Casimir bounds for spins 5/2 on a 10-site fragment of the body-centred cubic lattice

All 10 sites have spin s = 5/2. H = Σ J Sᵢ·Sⱼ over 16 bonds:
J = 2 on 3–6, 3–7, 4–6, 4–7
J = 1 on 1–3, 1–4, 2–3, 2–4, 3–5, 4–8, 5–9, 6–9, 6–10, 7–9, 7–10, 8–10
Bound E₀, the lowest of its 6.0×10⁷ energies, by splitting H into solvable pieces.

Bounds are rounded outwards (lower ones down, upper ones up). Gaps, the slack and its shares come from the printed numbers.

If H is a sum of pieces, E₀ is at least the sum of their lowest eigenvalues. S(A) sums the spins on the sites A, so S(A)² = Σ s(s+1) + 2Σ Sᵢ·Sⱼ. Two such spins of sizes a and b, coupled to c (written a ⊗ b → c), have S(A)·S(B) = [c(c+1) − a(a+1) − b(b+1)]/2. Images are under the 8 symmetries generated by (1 2), (3 4)(5 8)(9 10) and (6 7).

Minimizing each bond, E₀ ≥ −12×(5/2)×(5/2 + 1) − 4×2×(5/2)×(5/2 + 1) = −175. That would need S₃·S(1,2,5,6,7) = −5×8.75 = −43.75, below its minimum −33.75.

A star is a site with some of its neighbours. A linear program shares the couplings among stars:
  S₃·S(1,2,6,7) ≥ −(5/2)×(10 + 1) = −27.5; likewise S₄·S(1,2,6,7)
  S₆·S(3,4,9,10) ≥ −(5/2)×(10 + 1) = −27.5; likewise S₇·S(3,4,9,10)
  S₅·S(3,9) ≥ −(5/2)×(5 + 1) = −15; likewise S₈·S(4,10)
Pairs in several pieces get their full J: 2×1 = 2 on 3–6 (and pairs equivalent by symmetry). So E₀ ≥ −2×27.5 − 2×27.5 − 2×15 = −140. Bicliques such as S(3,4)·S(1,2,6,7) gain nothing.

Any state's mean energy bounds E₀ from above. A collinear state with 3, 4, 9, 10 down satisfies every bond and gives −4×12.5 − 12×6.25 = −125. In a coupled state Sᵢ acts as gᵢS(A) (projection theorem), with g = 1 at first. Joining A to B adds the energy K times the product S(A)·S(B), where K = Σ J gᵢgⱼ over the bonds between them:
  Align S(1,2,5,6,7) to 25/2: g = 1/5.
  Align S(3,9) to 5: g = 1/2.
  Align S(4,10) to 5: g = 1/2.
  S(1,2,5,6,7) with S(3,9), 25/2 ⊗ 5 → 15/2: product (63.75 − 168.75 − 30)/2 = −67.5, K = 6×1×(1/5)×(1/2) + 2×2×(1/5)×(1/2) = 1, energy −67.5; g scales by (168.75 − 67.5)/63.75 = 27/17 and −10/17.
  S(1,2,3,5,6,7,9) with S₈, 15/2 ⊗ 5/2 → 10: product (110 − 63.75 − 8.75)/2 = 18.75, K = 0, energy 0; g scales by (63.75 + 18.75)/110 = 3/4 and 1/4.
  S(1,2,3,5…9) with S(4,10), 10 ⊗ 5 → 5: product (30 − 110 − 30)/2 = −55, K = 4×1×(81/340)×(1/2) + 2×2×(81/340)×(1/2) + 2×1×(1/4)×(1/2) = 409/340, energy −4499/68.
So E₀ ≤ −67.5 − 4499/68 = −9089/68, with S = 5.

method | certified E₀ | relative gap to −135.411
16 bonds | ≥ −175.00 | 29%
+ 86 stars | ≥ −140.00 | 3.4%
+ 27 bicliques | ≥ −140.00 | 3.4%
+ mixtures of S(A)², S(B)², S(A)·S(B) (0.4 s) | ≥ −140.00 | 3.4%
SDP, ⟨O†O⟩ ≥ 0 for O linear in the spins (18 moments, <0.1 s) | ≥ −175.01 | 29%
SDP, O quadratic (300 moments, 0.3 s) | ≥ −135.482 | 0.052%
collinear | ≤ −125.00 | 7.7%
coupled | ≤ −133.66 | 1.3%
matrix-product state (80 multiplets kept, S = 5, 4 s) | ≤ −135.411 | 0

Uncertified ⟨Sᵢ·Sⱼ⟩, averaged over images, in the matrix-product state (coupled state in brackets): −6.62 (−6.65) on 1–3, −6.53 (−6.81) on 3–5, −6.83 (−6.65) on 3–6, −7.27 (−6.81) on 5–9, −6.66 (−6.65) on 6–9. The last split's slack, −135.411 + 140 = 4.589, divides among its pieces by how far their means in that state (from unrounded correlations) exceed their minima:
piece | mean | minimum | share with images
S₅·S(3,9) | −13.8 | −15 | 52%
S₃·S(1,2,6,7) | −26.915 | −27.5 | 25%
S₆·S(3,4,9,10) | −26.99 | −27.5 | 22%
Rounding makes the shares total 99%.